The Ising ferromagnet in a field on a three-dimensional net with coordination 5, 6 and 7, from its Lee–Yang zeros

The infinite net has sites A, B and C in each cell (r₁,r₂,r₃). The bonds are A–A(0,0,1), A–B, A–B(0,−1,0), A–C, A–C(0,−1,0), B–B(0,0,1), B–C(−1,0,0), C–C(0,0,1), C–C(0,1,−1) and their translates, where a bare letter means cell 0. Relative to all spins up, each bond of unlike spins has weight u = e^(−2βJ) = 2/3, and each down spin z = e^(−2βh) = 1/4. Bound p = lim (ln Z)/N per site.

Bounds are rounded outwards (lower ones down, upper ones up), and the table's gaps come from the printed numbers.

By Lee and Yang all zeros lie at z = e^(iθ), so p is the mean of g(x) = ½ ln(9/16 + (1/4)x) over x = 2 − 2cos θ in [0, 4], and g's derivatives alternate in sign. The cluster expansion p = Σ bₖzᵏ gives cₖ = ⟨cos kθ⟩ = −k bₖ, and then ⟨x⟩ = 2 − 2c₁, ⟨x²⟩ = 6 − 8c₁ + 2c₂, and so on.

A cell has one site of coordination 5, one site of coordination 6 and one site of coordination 7, nine bonds, no triangles and ten four-rings. Expanding the density of down spins on Weitz's tree of self-avoiding walks gives, per cell of three sites:
3b₁ = u⁵ + u⁶ + u⁷, so c₁ = −608/6561
3b₂ = u⁸ + 2u⁹ + (1/2)u¹⁰ − (1/2)u¹² − 2u¹³ − (5/2)u¹⁴, so c₂ ≈ −0.05135
3b₃ = u¹¹ + 5u¹² + 3u¹³ − 3u¹⁴ − (14/3)u¹⁵ − 4u¹⁶ − 5u¹⁷ − (26/3)u¹⁸ − 4u¹⁹ + 11u²⁰ + (31/3)u²¹, so c₃ ≈ −0.03113
3b₄ = 3u¹⁴ + 10u¹⁵ + (23/2)u¹⁶ − 6u¹⁷ − 22u¹⁸ − 18u¹⁹ − (75/4)u²⁰ − 24u²¹ − 8u²² + 14u²³ + (203/4)u²⁴ + 94u²⁵ + 35u²⁶ − 70u²⁷ − (209/4)u²⁸, so c₄ ≈ −0.02276
3b₅ = 9u¹⁷ + 26u¹⁸ + 35u¹⁹ − 14u²⁰ − 75u²¹ − 64u²² − 78u²³ − 115u²⁴ − (349/5)u²⁵ + 94u²⁶ + 356u²⁷ + 418u²⁸ + 231u²⁹ + (151/5)u³⁰ − 456u³¹ − 853u³² − 247u³³ + 478u³⁴ + (1476/5)u³⁵, so c₅ ≈ −0.01756
The next cₖ are about −0.0146, −0.0125, −0.0110.

For k = 0, 1, …, the moments mₖ = ⟨xᵏ⟩ begin 1, 14338/6561, then about 6.63866, 22.2262, 77.9560, 280.979. The means of (4 − x)xᵏ begin 11906/6561, then about 2.10269, 4.32847, 10.9486, 30.8450. These means, and the rules and series below, use the unrounded cₖ.

A Gauss, Radau or Lobatto rule replaces the spectrum by a few weighted nodes with the same moments up to order K, fixing none, one or both ends of x's range as nodes. The others are the roots of a polynomial that is orthogonal under the weight which vanishes at those ends. The rule integrates a Hermite interpolant of g, whose remainder has one sign, so rules with a node at 0 give lower bounds and the others upper bounds.
K = 1: Lobatto gives 0.4537 g(0) + 0.5463 g(4) ≈ −0.131 + 0.122, so p ≥ −0.009.
   Gauss gives g(2.185), so p ≤ 0.052.
K = 2: Radau gives 0.28062 g(0) + 0.71938 g(3.0378) ≈ −0.08073 + 0.10039, so p ≥ 0.0196.
   Radau gives 0.63868 g(1.1587) + 0.36132 g(4) ≈ −0.05108 + 0.08063, so p ≤ 0.0296.
K = 3: Lobatto gives 0.1983 g(0) + 0.526124 g(2.05854) + 0.27557 g(4) ≈ −0.05705 + 0.01955 + 0.06149, so p ≥ 0.0239.
   Gauss, from the roots of x² − 4.14312x + 2.41545, gives 0.45846 g(0.70192) + 0.5415 g(3.441) ≈ −0.0696 + 0.0955, so p ≤ 0.0259.
K = 4: Radau, from the roots of x² − 5.068645x + 5.227036, gives 0.150945 g(0) + 0.40918 g(1.4408) + 0.439872 g(3.62783) ≈ −0.043424 − 0.016459 + 0.084652, so p ≥ 0.02476.
   Radau, from the roots of x² − 3.13585x + 1.24831, gives 0.35244 g(0.46789) + 0.427776 g(2.66796) + 0.219786 g(4) ≈ −0.068098 + 0.044189 + 0.049044, so p ≤ 0.02514.

Gaps are relative to the last row's midpoint, p ≈ 0.0250.
K | p ≥ | p ≤ | gap/p
5 | 0.024920 | 0.024997 | 0.31%
6 | 0.024951 | 0.024969 | 0.072%
7 | 0.0249584 | 0.0249620 | 0.014%
8 | 0.02495987 | 0.02496067 | 0.0032%
These rules and 8 exact moments took 7 s. Up to K = 1 the lower rules don't beat the trivial p ≥ 0. The cluster expansion begins with about 0.02317 + 0.001605 + 0.0001621 + 2.223×10⁻⁵ ≈ 0.02496. Over a range of z, until the bounds grow wide, K = 8 gives:
z | p ≥ | p ≤
1/10 | 0.009534 | 0.009535
1/4 | 0.024959 | 0.024961
1/2 | 0.05437 | 0.05476
3/4 | 0.084 | 0.098

The magnetization is M = ⟨(15/16)/(9/16 + (1/4)x)⟩. That function's derivatives have the opposite signs, so the K = 8 rules swap sides and give 0.946046 ≤ M ≤ 0.946061. Using only |cₖ| ≤ 1 beyond order 8 would leave a gap of 1.1×10⁻⁶ in p, 1.4 times the one in the row K = 8.